Temple and Schur bounds for Fe₄ as a sulfide-bridged cubane

Site 1 is Fe³⁺ (s = 5/2); sites 2, 3, 4 are Fe²⁺ (s = 2). H = Σ J Sᵢ·Sⱼ over 6 bonds (model values, cm⁻¹):
J = 200 on 1–2
J = 150 on 1–3, 1–4
J = 100 on 2–3, 3–4
J = 80 on 2–4
Bound E(S), the lowest energy of total spin S, and find the ground state's spin.

Bounds are rounded outwards (lower ones down, upper ones up), and the squared elements w and the terms of Schur's sum are rounded up. Errors and differences come from the printed numbers.

With S(…) summing spins, H is H₀ = 80 S₂·S₄ + 100 S(2,4)·S₃ + 150 S₁·S(2,3,4) plus V = 50 S₁·S₂. If S(2,4) and S(2,3,4) have spins a and b, H₀ has Kambe's levels ε = −10 a(a+1) − 25 b(b+1) + 75 S(S+1) − 1436.25. Also 50 S₁·S₂ ≥ −50×2×(5/2 + 1) = −350.

By Weyl, a sector's nth level is at least its nth ε − 350; ρ is this bound for n = 2. Its first Kambe state has ⟨H⟩ = η ≥ E, where each bond of V adds J × projection factors × the dot product of the groups it joins. V's squared elements w to other states follow from 6j symbols, and only nonzero ones are listed. Temple gives E ≥ η − Σw/(ρ − η) if η < ρ. The Schur complement gives E ≥ L if L < ρ and Σ w/(ε − 350 − L) ≤ η − L.

S = 1/2, 9 multiplets: (a, b) = (4, 3) at ε = −1880, (3, 3) at −1800, (2, 3) at −1740, (4, 2) at −1730, …
  η = −1880 + 50×(13/24)×(−10) = −12905/6, between −2150.834 and −2150.833, and ρ = −2150.
  To (3, 3) at −1800: w = 50²×625/336 < 4651
  To (4, 2) at −1730: w = 50²×25/72 < 868.1
  To (3, 2) at −1650: w = 50²×25/56 < 1117
  Temple: E ≥ −2150.834 − 6636.1/0.833 ≥ −10117.4, worse than Weyl's −2230.
  Schur: L = −2224.4 works, as 4651/74.4 + 868.1/144.4 + 1117/224.4 ≤ 62.52 + 6.02 + 4.98 = 73.52 ≤ 73.566.

S = 3/2, 15 multiplets: (a, b) = (4, 4) at ε = −1855, (3, 4) at −1775, (2, 4) at −1715, (4, 3) at −1655, …
  η = −1855 + 50×(17/40)×(−25/2) = −2120.625, and ρ = −2125.
  To (3, 4) at −1775: w = 50²×2475/1792 < 3453
  To (4, 3) at −1655: w = 50²×1485/1792 < 2072
  To (3, 3) at −1575: w = 50²×12375/12544 < 2467
  Temple fails, as η ≥ ρ.
  Schur: L = −2192.3 works, as 3453/67.3 + 2072/187.3 + 2467/267.3 ≤ 51.31 + 11.07 + 9.23 = 71.61 ≤ 71.675.

Diagonalization certifies −2186.477 ≤ E(1/2) ≤ −2186.476. Errors from that upper end, relative to η − E ≈ −2150.833 + 2186.476 = 35.643, with Schur and Ritz keeping the lowest Kambe states exactly:
  Weyl: ≥ −2230 (122%)
  Temple: ≥ −10117.4 (22251%)
  1 state: ≥ −2224.4 (106%), ≤ −2150.833 (100%)
  2 states: ≥ −2201.8 (43%), ≤ −2175.5 (31%)
  3 states: ≥ −2192.0 (15%), ≤ −2180.1 (18%)
  5 states: ≥ −2186.62 (0.40%), ≤ −2185.70 (2.2%)
  8 states: ≥ −2186.572 (0.27%), ≤ −2186.415 (0.17%)
Second-order perturbation theory, −2150.833 − 4651/80 − 868.1/150 − 1117/230 ≈ −2219.6, is too low by 93% of η − E.

For other spins Weyl gives E(5/2) ≥ −2080 from (4, 5), E(7/2) ≥ −1855 from (4, 6), E(9/2) ≥ −1180 from (4, 6), and no less for the rest. That leaves S = 1/2 and 3/2 open. With every sector diagonalized, E(1/2) ≤ −2186.476 and any other spin has E ≥ −2154.73, so 1/2 is lowest, by at least 31.746 cm⁻¹.